Anticommuting sets for the transverse-field Ising model on an open chain of six sites

Each site has a spin ½ with Pauli matrices X, Y, Z, and a string is a product of these. Enclose the lowest eigenvalue E₀ of
  (a) H = −Z₁Z₂ + Z₂Z₃ − 3Z₃Z₄ + Z₄Z₅ − Z₅Z₆ − X₁ − 3X₂ − 3X₃ − 3X₄ − 3X₅ − X₆
  (b) H = Z₁Z₂ + Z₂Z₃ + Z₃Z₄ + Z₄Z₅ + Z₅Z₆ − 2X₁ − 2X₂ − 2X₃ − 2X₄ − 2X₅ − 2X₆

Bounds are rounded outwards (lower ones down, upper ones up). Percentages come from the rounded numbers as printed.

(a) Giving each term its own lowest eigenvalue, E₀ ≥ −21. These terms anticommute:
  Z₁Z₂ with X₁, X₂
  Z₂Z₃ with X₂, X₃
  Z₃Z₄ with X₃, X₄
  Z₄Z₅ with X₄, X₅
  Z₅Z₆ with X₅, X₆
A sum Σ aP of mutually anticommuting strings squares to Σ a², so it is at least −√(Σ a²). Splitting the terms into such groups,
  −3X₂ − Z₁Z₂ ≥ −√(9 + 1) = −√10
  −3X₃ + Z₂Z₃ ≥ −√(9 + 1) = −√10
  −3X₄ − 3Z₃Z₄ ≥ −√(9 + 9) = −3√2
  −3X₅ + Z₄Z₅ ≥ −√(9 + 1) = −√10
  −X₆ − Z₅Z₆ ≥ −√(1 + 1) = −√2
  −X₁ ≥ −1
and E₀ ≥ −1 − 4√2 − 3√10 ≥ −16.1437.

Putting a = ⟨P⟩ gives Σ⟨P⟩² ≤ 1 on any such set. These inequalities can be added with weights, even where the sets overlap. The weighted sets
  1 × {Z₁Z₂, X₁}
  1 × {Z₁Z₂, X₂}
  2 × {Z₂Z₃, X₂}
  3 × {Z₃Z₄, X₃}
  3 × {Z₃Z₄, X₄}
  2 × {Z₄Z₅, X₅}
  1 × {Z₅Z₆, X₅}
  1 × {Z₅Z₆, X₆}
add up to 2⟨Z₁Z₂⟩² + 2⟨Z₂Z₃⟩² + 6⟨Z₃Z₄⟩² + 2⟨Z₄Z₅⟩² + 2⟨Z₅Z₆⟩² + ⟨X₁⟩² + 3⟨X₂⟩² + 3⟨X₃⟩² + 3⟨X₄⟩² + 3⟨X₅⟩² + ⟨X₆⟩² ≤ 14. By Cauchy–Schwarz, with each squared coupling divided by its coefficient in that sum,
  ⟨H⟩² ≤ 14·(1/2 + 1/2 + 9/6 + 1/2 + 1/2 + 1 + 9/3 + 9/3 + 9/3 + 9/3 + 1) = 245,
so E₀ ≥ −7√5 ≥ −15.6525.

For an upper bound, take these blocks side by side (unnormalized, with Z = 1 on ↑):
  4|↑↑⟩ + 3|↑↓⟩ + 3|↓↑⟩ + 4|↓↓⟩ on sites 1 and 2, with ⟨X₁⟩ = ⟨X₂⟩ = 24/25, ⟨Z₂⟩ = 0, ⟨Z₁Z₂⟩ = 7/25
  3|↑↑⟩ + 2|↑↓⟩ + 2|↓↑⟩ + 3|↓↓⟩ on sites 3 and 4, with ⟨X₃⟩ = ⟨X₄⟩ = 12/13, ⟨Z₃⟩ = ⟨Z₄⟩ = 0, ⟨Z₃Z₄⟩ = 5/13
  4|↑↑⟩ + 3|↑↓⟩ + 3|↓↑⟩ + 4|↓↓⟩ on sites 5 and 6, with ⟨X₅⟩ = ⟨X₆⟩ = 24/25, ⟨Z₅⟩ = 0, ⟨Z₅Z₆⟩ = 7/25
A term's mean is the product of its parts' means in the blocks. This gives ⟨H⟩ = −7/25 − 3·(5/13) − 7/25 − 24/25 − 3·(24/25) − 3·(12/13) − 3·(12/13) − 3·(24/25) − 24/25 = −4853/325 ≤ −14.9323.

Hence −15.6525 ≤ E₀ ≤ −14.9323, a gap of 4.8% of the trial energy's depth below the spectrum's mean (at 0). Numerically (uncertified) E₀ ≈ −15.1468, so the lower bound has 70% of the slack. In the numerical ground state the sets have Σ⟨P⟩² ≈ 1.00, 0.97, 0.94, 0.97, 0.97, 0.94, 0.97, 1.00. Equality in the bound would need, among other things, ⟨Z₂Z₃⟩ ≈ −0.45, ⟨Z₄Z₅⟩ ≈ −0.45 and ⟨Z₁Z₂⟩ ≈ 0.45, where that state has −0.19, −0.19 and 0.25.

(b) Term by term, E₀ ≥ −17. Grouping the terms,
  −2X₂ + Z₁Z₂ ≥ −√(4 + 1) = −√5
  −2X₃ + Z₂Z₃ ≥ −√(4 + 1) = −√5
  −2X₄ + Z₃Z₄ ≥ −√(4 + 1) = −√5
  −2X₅ + Z₄Z₅ ≥ −√(4 + 1) = −√5
  −2X₆ + Z₅Z₆ ≥ −√(4 + 1) = −√5
  −2X₁ ≥ −2
and E₀ ≥ −2 − 5√5 ≥ −13.1804.

The weighted sets
  4 × {Z₁Z₂, X₁}
  1 × {Z₁Z₂, X₂}
  3 × {Z₂Z₃, X₂}
  2 × {Z₂Z₃, X₃}
  2 × {Z₃Z₄, X₃}
  2 × {Z₃Z₄, X₄}
  2 × {Z₄Z₅, X₄}
  3 × {Z₄Z₅, X₅}
  1 × {Z₅Z₆, X₅}
  4 × {Z₅Z₆, X₆}
add up to 5⟨Z₁Z₂⟩² + 5⟨Z₂Z₃⟩² + 4⟨Z₃Z₄⟩² + 5⟨Z₄Z₅⟩² + 5⟨Z₅Z₆⟩² + 4⟨X₁⟩² + 4⟨X₂⟩² + 4⟨X₃⟩² + 4⟨X₄⟩² + 4⟨X₅⟩² + 4⟨X₆⟩² ≤ 24. By Cauchy–Schwarz,
  ⟨H⟩² ≤ 24·(1/5 + 1/5 + 1/4 + 1/5 + 1/5 + 4/4 + 4/4 + 4/4 + 4/4 + 4/4 + 4/4) = 846/5,
so E₀ ≥ −13.0077.

For an upper bound, take these blocks side by side:
  3|↑↑↑⟩ + 4|↑↑↓⟩ + 5|↑↓↑⟩ + 4|↑↓↓⟩ + 4|↓↑↑⟩ + 5|↓↑↓⟩ + 4|↓↓↑⟩ + 3|↓↓↓⟩ on sites 1, 2 and 3, with ⟨X₁⟩ = ⟨X₃⟩ = 32/33, ⟨X₂⟩ = 31/33, ⟨Z₃⟩ = 0, ⟨Z₁Z₂⟩ = ⟨Z₂Z₃⟩ = −8/33
  3|↑↑↑⟩ + 4|↑↑↓⟩ + 5|↑↓↑⟩ + 4|↑↓↓⟩ + 4|↓↑↑⟩ + 5|↓↑↓⟩ + 4|↓↓↑⟩ + 3|↓↓↓⟩ on sites 4, 5 and 6, with ⟨X₄⟩ = ⟨X₆⟩ = 32/33, ⟨Z₄⟩ = 0, ⟨X₅⟩ = 31/33, ⟨Z₄Z₅⟩ = ⟨Z₅Z₆⟩ = −8/33
This gives ⟨H⟩ = −8/33 − 8/33 − 8/33 − 8/33 − 2·(32/33) − 2·(31/33) − 2·(32/33) − 2·(32/33) − 2·(31/33) − 2·(32/33) = −412/33 ≤ −12.4848.

Hence −13.0077 ≤ E₀ ≤ −12.4848, a gap of 4.2% of the trial energy's depth below the spectrum's mean (at 0). Numerically E₀ ≈ −12.6310, so the lower bound has 72% of the slack. In the ground state the sets have Σ⟨P⟩² ≈ 1.00, 0.94, 0.94, 0.94, 0.94, 0.94, 0.94, 0.94, 0.94, 1.00. Equality in the bound would need, among other things, ⟨Z₃Z₄⟩ ≈ −0.46, ⟨Z₁Z₂⟩ ≈ −0.37 and ⟨Z₅Z₆⟩ ≈ −0.37, where that state has −0.26, −0.25 and −0.25.